Making a bootstrap see the offset charge of a loop of four Josephson junctions

Superconducting islands 1, 2 and 3 and the ground, 0, are joined by the junctions 1–2 (area 0.5), 1–3, 2–0 (area 0.75) and 3–0 (area 0.5). A junction of the default area, 1, has capacitance C and Josephson energy 0.5, in units of e²/2C. H = 4(n − g)ᵀc⁻¹(n − g) + V, where c is the capacitance matrix in units of C, nⱼ = −i ∂/∂φⱼ counts Cooper pairs, with no cut-off, the offset charges are g = (0.5, 0.75, 0), and
  V = −0.375 cos φ₂ − 0.25 cos φ₃ − 0.5 cos(φ₁ − φ₃) − 0.25 cos(φ₁ − φ₂).
Bound the ground energy E₀.

Bounds, including those on the charging energy, ε and the shift, are rounded outwards (lower ones down, upper ones up). Gaps and percentages come from the printed numbers.

Here c = [1.5, −0.5, −1; −0.5, 1.25, 0; −1, 0, 1.5], so the charging energy at g = 0 is (120n₁² + 96n₁n₂ + 160n₁n₃ + 80n₂² + 64n₂n₃ + 104n₃²)/19. With the offsets it is (120n₁² + 96n₁n₂ + 160n₁n₃ + 80n₂² + 64n₂n₃ + 104n₃² − 192n₁ − 168n₂ − 128n₃ + 111)/19. With uⱼ = exp(iφⱼ), n − g has the same commutators as n, so squares alone can't prove more than the ground energy at g = 0. But charges are integers, which makes each of these products P nonnegative:
  n₁(n₁ − 1), n₂(n₂ − 1), n₃(n₃ − 1), (n₁ + n₂ − 1)(n₁ + n₂ − 2), (n₁ + n₃)(n₁ + n₃ − 1), (n₂ + n₃)(n₂ + n₃ − 1), (n₁ − n₃)(n₁ − n₃ − 1), (n₁ − n₂)(n₁ − n₂ + 1), (n₂ − n₃)(n₂ − n₃ − 1), (n₁ + n₂ + n₃ − 1)(n₁ + n₂ + n₃ − 2)

Subtracting
  1.5n₁(n₁ − 1) + 0.1n₂(n₂ − 1) + 2.8(n₁ + n₃)(n₁ + n₃ − 1) + 0.5(n₁ + n₂ + n₃ − 1)(n₁ + n₂ + n₃ − 2)
leaves the charging energy (288n₁² + 770n₁n₂ + 346n₁n₃ + 686n₂² + 450n₂n₃ + 413n₃² − 818n₁ − 1376n₂ − 463n₃ + 920)/190, which is at least 1.1708 for all real n. Its offset can only raise the energy, so E₀ ≥ 1.1708 + min ε, where ε is the local energy of any exp F under (288n₁² + 770n₁n₂ + 346n₁n₃ + 686n₂² + 450n₂n₃ + 413n₃²)/190 + V. Take
  F = 0.1 cos φ₂ + 0.11 cos φ₃ + 0.2 cos(φ₁ − φ₃) + 0.16 cos(φ₁ − φ₂)
  ∂₁F = −0.2 sin(φ₁ − φ₃) − 0.16 sin(φ₁ − φ₂)
  ∂₂F = −0.1 sin φ₂ + 0.16 sin(φ₁ − φ₂)
  ∂₃F = −0.11 sin φ₃ + 0.2 sin(φ₁ − φ₃)
  ε = (−312797 − 201920 cos φ₁ − 53000 cos φ₂ − 41400 cos φ₃ − 480000 cos(φ₁ − φ₃) − 297200 cos(φ₁ − φ₂) + 68600 cos 2φ₂ + 49500 cos(φ₂ + φ₃) − 20700 cos(φ₂ − φ₃) + 49973 cos 2φ₃ + 64000 cos(φ₁ + φ₂ − φ₃) + 105600 cos(φ₁ − 2φ₃) − 18304 cos(φ₁ − φ₂ + φ₃) − 45696 cos(φ₁ − φ₂ − φ₃) + 96320 cos(φ₁ − 2φ₂) + 142000 cos(2φ₁ − 2φ₃) − 28800 cos(2φ₁ − φ₂ − φ₃) + 52224 cos(2φ₁ − 2φ₂))/3800000
A sum of squares proves ε ≥ −0.34, so E₀ ≥ 0.8308. On the charge states (0, 1, 0), (0, 1, 1), (0, 2, 0), (1, 0, 0), (1, 1, −1), (1, 1, 0),
  H = [23/19, −0.125, −0.1875, −0.125, −0.25, 0; −0.125, 63/19, 0, 0, 0, −0.25; −0.1875, 0, 5, 0, 0, −0.125; −0.125, 0, 0, 39/19, 0, −0.1875; −0.25, 0, 0, 0, 55/19, −0.125; 0, −0.25, −0.125, −0.1875, −0.125, 47/19],
and the vector (1, 0.06, 0.05, 0.15, 0.15, 0.05) gives E₀ ≤ 1.139.

Level L imposes ⟨O†O⟩ ≥ 0 on products of up to L of V's exponentials, or up to L − 1 and one charge, and ⟨O†PO⟩ ≥ 0 on products of up to L − 1. The duals are checked exactly. The gap is the distance to the best upper bound, relative to the shift E₀(g) − E₀(0) ≈ 1.18.

L | free moments | lower bound without P | with P | gap | seconds
1 | 38 | −0.14 | 0.91 | 0.17 | 0.06
2 | 340 | −0.0654 | 1.1116 | 0.0015 | 10

A trial state with all |nⱼ| ≤ 9 gives E₀ ≤ 1.1134. At g = 0, the last bound without P and a similar trial state put E₀(0) in [−0.0654, −0.0651], so the shift lies in [1.1767, 1.1788].

kept at level 2 (selected cases) | lower bound | part of the full gain
no P | −0.066 | 0%
only ⟨P⟩ ≥ 0 | 1.060 | 95.7%
only single islands' P | 0.611 | 57.5%
only P = n₁(n₁ − 1) | 0.478 | 46.2%
only P = n₂(n₂ − 1) | 0.131 | 16.7%
only P = n₃(n₃ − 1) | −0.066 | 0%
only P = (n₁ + n₂ − 1)(n₁ + n₂ − 2) | 0.071 | 11.6%
only P = (n₁ + n₃)(n₁ + n₃ − 1) | 0.889 | 81.1%
only P = (n₂ + n₃)(n₂ + n₃ − 1) | 0.022 | 7.5%
only P = (n₁ + n₂ + n₃ − 1)(n₁ + n₂ + n₃ − 2) | 0.131 | 16.7%
everything | 1.111 | 100%

The last optimum without P has ⟨n⟩ = g, and its least ⟨P⟩ is ⟨(n₁ + n₃)(n₁ + n₃ − 1)⟩ = −0.25, which no integer charge allows.

As the first offset varies, with the products P shifted to follow it:

g₁ | E₀, from level 2 and a trial state
0 | [0.19115, 0.19161]
0.2 | [0.19429, 0.19471]
0.4 | [0.68884, 0.68961]
0.6 | [1.4826, 1.4914]
0.8 | [0.67501, 0.67598]